Temple and Schur bounds for Fe₃ as a sulfide-bridged linear trimer

Sites 1, 3 are Fe³⁺ (s = 5/2); site 2 is Fe²⁺ (s = 2). H = Σ J Sᵢ·Sⱼ over 3 bonds (model values, cm⁻¹):
J = 400 on 1–3
J = 200 on 2–3
J = 180 on 1–2
Bound E(S), the lowest energy of total spin S, and find the ground state's spin.

Bounds are rounded outwards (lower ones down, upper ones up), and the terms of Schur's sum are rounded up. Errors and differences come from the printed numbers.

With S(…) summing spins, H is H₀ = 400 S₁·S₃ + 180 S(1,3)·S₂ plus V = 20 S₂·S₃. If S(1,3) has spin a, H₀ has Kambe's levels ε = 110 a(a+1) + 90 S(S+1) − 4040. Also 20 S₂·S₃ ≥ −20×2×(5/2 + 1) = −140.

By Weyl, a sector's nth level is at least its nth ε − 140; ρ is this bound for n = 2. Its first Kambe state has ⟨H⟩ = η ≥ E, where each bond of V adds J × projection factors × the dot product of the groups it joins. V's squared elements w to other states follow from 6j symbols, and only nonzero ones are listed. Temple gives E ≥ η − Σw/(ρ − η) if η < ρ. The Schur complement gives E ≥ L if L < ρ and Σ w/(ε − 140 − L) ≤ η − L.

S = 1, 3 multiplets: a = 1 at ε = −3640, 2 at −3200, 3 at −2540.
  η = −3640 + 20×(1/2)×(−3) = −3670, and ρ = −3340.
  To a = 2 at −3200: w = 20²×24/5 = 1920
  Temple: E ≥ −3670 − 1920/330 ≥ −3675.82.
  Schur: L = −3675.72 works, as 1920/335.72 ≤ 5.72 ≤ 5.72.

S = 2, 5 multiplets: a = 0 at ε = −3500, 1 at −3280, 2 at −2840, 3 at −2180, …
  η = −3500 + 0 = −3500, and ρ = −3420.
  To a = 1 at −3280: w = 20²×35/2 = 7000
  Temple: E ≥ −3500 − 7000/80 ≥ −3587.50.
  Schur: L = −3552.74 works, as 7000/132.74 ≤ 52.735 ≤ 52.74.

S = 0, 1 multiplet: a = 2 at ε = −3380.
  η = −3380 + 20×(1/2)×(−6) = −3440, which is E.

Diagonalization certifies −3674.5336 ≤ E(1) ≤ −3674.5335. Errors from that upper end, relative to η − E ≈ −3670 + 3674.5335 = 4.5335, with Schur and Ritz keeping the lowest Kambe states exactly:
  Weyl: ≥ −3780 (2326%)
  Temple: ≥ −3675.82 (28%)
  1 state: ≥ −3675.72 (26%), ≤ −3670 (100%)
  2 states: ≥ −3674.5343 (0.018%), ≤ −3674.522 (0.25%)

For other spins Weyl gives E(3) ≥ −2880 from a = 1, E(4) ≥ −1720 from a = 2, E(5) ≥ −160 from a = 3, and no less for the rest. So S = 1 is lowest, by between −3552.74 + 3674.5335 = 121.7935 and −3500 + 3674.5336 = 174.5336 cm⁻¹.